Thermal correlation of the spin-½ Heisenberg antiferromagnet in a field on the honeycomb lattice at T = 10

The infinite honeycomb lattice has sites A and B in each cell (x,y). The bonds are A–B, A–B(−1,0), A–B(0,−1) and their translates, where a bare letter means cell 0. Each site has Pauli matrices σ = (X, Y, Z), and H is the sum of σᵢ·σⱼ over bonds and −2 Zᵢ over sites. Bound ⟨Z₁Z₂⟩, where spin 1 is on A and spin 2 is on B, in any equilibrium state at temperature T = 10 that has all of H's symmetries.

Bounds are rounded outwards (lower ones down, upper ones up), unless marked "about". Gaps come from the printed numbers.

In equilibrium no local operator a can lower the free energy, which gives the energy–entropy balance ⟨a†[H,a]⟩/T ≥ ⟨a†a⟩ ln(⟨a†a⟩/⟨aa†⟩). The right side is convex, and so at least its tangent (1 + t)⟨a†a⟩ − c⟨aa†⟩ whenever c ≥ eᵗ.

Number the nearby sites 3 = B(−1,0), 4 = B(0,−1), 5 = A(1,0), 6 = A(0,1). Then [H, X₁] = −2iZ₁Y₂ + 2iY₁Z₂ − 2iZ₁Y₃ + 2iY₁Z₃ − 2iZ₁Y₄ + 2iY₁Z₄ − 4iY₁ and [H, Z₁] = −2iY₁X₂ + 2iX₁Y₂ − 2iY₁X₃ + 2iX₁Y₃ − 2iY₁X₄ + 2iX₁Y₄, and so on. Symmetry, with complex conjugation, reduces the averages needed below to m₁ = ⟨Z₁Z₂⟩, m₂ = ⟨Z₁⟩, m₃ = ⟨X₁X₂⟩, m₄ = ⟨Z₁Z₂Z₃⟩, m₅ = ⟨Z₂Z₃⟩, m₆ = ⟨X₂X₃⟩, m₇ = ⟨X₁X₂Z₃⟩ and m₈ = ⟨Z₁X₂X₃⟩. Each inequality is scaled to whole numbers.

For a lower bound:
a = X₂ + iY₂ + Z₁X₂ + iZ₁Y₂ has ⟨a†a⟩ = 4 − 4m₁, ⟨aa†⟩ = 4 + 4m₁ + 8m₂ and ⟨a†[H,a]⟩ = −8 − 8m₁ + 16m₂ − 48m₃ − 16m₄ + 16m₅, and with t = 1/4, c = 9/7 gives −23 + 327m₁ + 416m₂ − 168m₃ − 56m₄ + 56m₅ ≥ 0.
a = X₂ − iY₂ − Z₁X₂ + iZ₁Y₂ has ⟨a†a⟩ = 4 − 4m₁, ⟨aa†⟩ = 4 + 4m₁ − 8m₂ and ⟨a†[H,a]⟩ = 24 − 40m₁ − 16m₂ − 48m₃ + 16m₄ + 16m₅, and with t = 1, c = 11/4 gives 27 + 75m₁ − 118m₂ − 24m₃ + 8m₄ + 8m₅ ≥ 0.
a = X₂ − X₁ − iY₁Z₂ + iZ₁Y₂ has ⟨a†a⟩ = 4 − 4m₁ − 8m₃, ⟨aa†⟩ = 4 + 4m₁ and ⟨a†[H,a]⟩ = 16 − 32m₁ − 64m₃ + 16m₅ + 32m₆, and with t = 1, c = 11/4 gives 23 + 79m₁ + 48m₃ + 8m₅ + 16m₆ ≥ 0.
The positive operator (1 − X₂X₃)(1 − Y₂Y₃) gives 1 − m₅ − 2m₆ ≥ 0.
Added with weights 4, 14, 21, 165, these make 934 + 4017m₁ + 12m₂ − 112m₄ + 339m₅ + 6m₆ ≥ 0. As no m exceeds 1 in size, m₁ ≥ −1403/4017, about −0.349.

For an upper bound:
a = X₁X₂ + Y₁Y₂ has ⟨a†a⟩ = 2 − 2m₁, ⟨aa†⟩ = 2 − 2m₁ and ⟨a†[H,a]⟩ = −16m₁ − 16m₃ + 16m₅, and with t = 0, c = 1 gives −m₁ − m₃ + m₅ ≥ 0.
a = X₂ − X₁Z₂ + iY₁ − iZ₁Y₂ has ⟨a†a⟩ = 4 + 4m₁, ⟨aa†⟩ = 4 − 4m₁ and ⟨a†[H,a]⟩ = −8 − 24m₁ + 16m₂ − 32m₃ − 16m₅, and with t = 0, c = 1 gives −1 − 13m₁ + 2m₂ − 4m₃ − 2m₅ ≥ 0.
a = X₂ − iY₂ − X₁ + iY₁ has ⟨a†a⟩ = 4 + 4m₂ − 4m₃, ⟨aa†⟩ = 4 − 4m₂ − 4m₃ and ⟨a†[H,a]⟩ = 16 − 32m₁ − 16m₂ − 48m₃ + 16m₇ − 16m₈, and with t = 1/4, c = 9/7 gives 61 − 112m₁ − 411m₂ − 173m₃ + 56m₇ − 56m₈ ≥ 0.
a = X₂ + X₁ − iY₁Z₂ − iZ₁Y₂ has ⟨a†a⟩ = 4 + 4m₁, ⟨aa†⟩ = 4 − 4m₁ + 8m₃ and ⟨a†[H,a]⟩ = −16m₁ + 32m₂ − 32m₃ − 16m₅, and with t = 1/4, c = 9/7 gives 5 − 411m₁ + 112m₂ + 248m₃ − 56m₅ ≥ 0.
a = X₂ − iY₂ + X₁ − iY₁ has ⟨a†a⟩ = 4 + 4m₂ + 4m₃, ⟨aa†⟩ = 4 − 4m₂ + 4m₃ and ⟨a†[H,a]⟩ = 16 − 16m₁ − 16m₇ + 16m₈, and with t = 1/2, c = 5/3 gives 17 − 12m₁ − 95m₂ + 5m₃ − 12m₇ + 12m₈ ≥ 0.
Added with weights 673, 166, 1, 6, 6, these make 27 − 5481m₁ + 23m₂ + 8m₃ + 5m₅ − 16m₇ + 16m₈ ≥ 0. As no m exceeds 1 in size, m₁ ≤ 95/5481, about 0.017.

Imposing this for every a on k connected sites, at 12 equally spaced t up to ±0.6875, with stationarity and positive density matrices on k + 1 sites, is a semidefinite program. Gaps are relative to the size of the last interval's midpoint, −0.0915.
k | shapes of k sites | unknown averages | m₁ ≥ | m₁ ≤ | gap | time
1 | 1 | 3 | −1.000 | 0.349 | 1474% | 0.07 s
2 | 1 | 8 | −0.254 | −0.010 | 267% | 0.1 s
3 | 1 | 45 | −0.152 | −0.031 | 132% | 1 s

At k = 3, the range is [−1.000, 1.000] without the balance inequalities, [−0.312, −0.020] with only the negative t, [−0.156, −0.026] with only the positive t, and [−0.157, −0.030] with four t up to ±0.5625. Leaving out stationarity gives [−0.153, −0.031]. At other temperatures, with the t spaced to suit, it is [−0.028, −0.019] at T = 40, [−0.061, −0.030] at T = 20, [−0.386, 0.006] at T = 5 and [−0.664, 0.077] at T = 5/2.